Four strictly correlated electrons in a dot of 15 squares

In the continuous plane, the density ρ is constant on unit squares, listed with their lowest corners: A (0,0) 0.1, B (4,0) 0.4, C (0,1) 0.1, D (1,1) 0.2, E (2,1) 0.3, F (4,1) 0.7, G (2,2) 0.3, H (3,2) 0.4, J (4,2) 0.4, K (1,3) 0.2, L (2,3) 0.2, M (4,3) 0.3, P (1,4) 0.1, Q (2,4) 0.2, R (2,5) 0.1. Pairs at distance d repel with w = 1/d. V is the least mean repulsion of any plan, a joint distribution of the 4 positions with density ρ.

Bounds on V are rounded outwards (lower ones down, upper ones up). Gaps come from the printed numbers.

With ∫rρ = (13.1, 9.3) and ∫r²ρ ≈ 77.67, the mean d² of a pair is at most (2/3)(77.67 − 258.1/4) ≈ 8.76, which would need a fixed centre of mass. As w is falling and convex in d², V ≥ 2.027.

A plan on cell centres becomes a continuous one, with the same distances, when all particles slide together across their cells. This one gives V ≤ 2.578:
probability | cells | d² | repulsion, rounded
0.1 | AFGM | 17, 8, 25, 5, 4, 5 | 0.2425 + 0.3536 + 0.2000 + 0.4472 + 0.5000 + 0.4472 = 2.1905
0.1 | BEJL | 5, 4, 13, 5, 4, 5 | 0.4472 + 0.5000 + 0.2774 + 0.4472 + 0.5000 + 0.4472 = 2.6190
0.1 | BFHK | 1, 5, 18, 2, 13, 5 | 1.0000 + 0.4472 + 0.2357 + 0.7071 + 0.2774 + 0.4472 = 3.1146
0.1 | BGJP | 8, 4, 25, 4, 5, 13 | 0.3536 + 0.5000 + 0.2000 + 0.5000 + 0.4472 + 0.2774 = 2.2782
0.1 | BGJR | 8, 4, 29, 4, 9, 13 | 0.3536 + 0.5000 + 0.1857 + 0.5000 + 0.3333 + 0.2774 = 2.1500
0.1 | CFHM | 16, 10, 20, 2, 4, 2 | 0.2500 + 0.3162 + 0.2236 + 0.7071 + 0.5000 + 0.7071 = 2.7040
0.2 | DFHQ | 9, 5, 10, 2, 13, 5 | 0.3333 + 0.4472 + 0.3162 + 0.7071 + 0.2774 + 0.4472 = 2.5284
0.1 | EFJL | 4, 5, 4, 1, 8, 5 | 0.5000 + 0.4472 + 0.5000 + 1.0000 + 0.3536 + 0.4472 = 3.2480
0.1 | EFKM | 4, 5, 8, 13, 4, 9 | 0.5000 + 0.4472 + 0.3536 + 0.2774 + 0.5000 + 0.3333 = 2.4115

For a lower bound, take any plan and round each coordinate up or down at random, independently and without bias, to a mesh of spacing h. That adds a variance of h²/6 on average, so if w″ ≤ κ the repulsion rises by at most κh²/6 for each pair and axis, or 2κh² in all. Lowering 1/d to (3c² − d²)/(2c³) for d < c makes κ = 2/c³. Whatever the plan, each cell's weight goes equally to its corners, giving node occupations m. So for any potential u on the nodes, the rounded plan costs at least the mesh bound, Σmu + min(repulsion − Σu), minimized over all their configurations. For h = 1 and c = 2.5, with an optimal u rounded:
y = 0, x = 0, 1, 4, 5: m = 0.025, 0.025, 0.1, 0.1; u = 0, 0.13, 0.414, 0.311
y = 1, x = 0, 1, 2, 3, 4, 5: m = 0.05, 0.1, 0.125, 0.075, 0.275, 0.275; u = 0.087, 0.269, 0.484, 0.656, 0.673, 0.538
y = 2, x = 0, 1, 2, 3, 4, 5: m = 0.025, 0.075, 0.2, 0.25, 0.375, 0.275; u = 0.134, 0.336, 0.629, 0.809, 0.807, 0.638
y = 3, x = 1, 2, 3, 4, 5: m = 0.05, 0.175, 0.225, 0.275, 0.175; u = 0.328, 0.609, 0.758, 0.754, 0.582
y = 4, x = 1, 2, 3, 4, 5: m = 0.075, 0.175, 0.1, 0.075, 0.075; u = 0.258, 0.441, 0.559, 0.538, 0.38
y = 5, x = 1, 2, 3: m = 0.025, 0.1, 0.075; u = 0.119, 0.226, 0.285
y = 6, x = 2, 3: m = 0.025, 0.025; u = 0.053, 0.089
Rounded down, Σmu is 2.2589 and the minimum is −0.0816, with particles at (2, 1), (4, 2), (5, 2) and (2, 4).

Finer meshes, with upper bounds from sliding plans across cells of side h (the best of which stands for V in gap/V), give
h | nodes | c | mesh bound | 2κh², rounded up | V ≥ | V ≤ | gap/V | time
1 | 31 | 2.5 | 2.177 | 0.256 | 1.921 | 2.578 | 27% | 0.09 s
1/2 | 91 | 2.1 | 2.315 | 0.108 | 2.207 | 2.448 | 9.8% | 2 s

Averages over the finest plan (uncertified):
one electron in | the others' centre | nearest neighbour
A, around (0.5, 0.5) | (3.7, 2.6) | 3.2
B, around (4.5, 0.5) | (3.2, 2.7) | 1.8
C, around (0.5, 1.5) | (3.9, 2.3) | 2.8
D, around (1.5, 1.5) | (3.7, 2.7) | 2.4
E, around (2.5, 1.5) | (3.6, 2.7) | 1.9
F, around (4.5, 1.5) | (2.8, 2.7) | 1.6
G, around (2.5, 2.5) | (3.8, 2.3) | 2.0
H, around (3.5, 2.5) | (3.0, 2.3) | 1.6
J, around (4.5, 2.5) | (2.9, 2.1) | 1.6
K, around (1.5, 3.5) | (4.0, 1.9) | 2.3
L, around (2.5, 3.5) | (3.4, 1.7) | 2.1
M, around (4.5, 3.5) | (3.1, 2.0) | 1.9
P, around (1.5, 4.5) | (3.7, 2.0) | 2.7
Q, around (2.5, 4.5) | (3.4, 1.7) | 2.4
R, around (2.5, 5.5) | (3.4, 1.9) | 3.0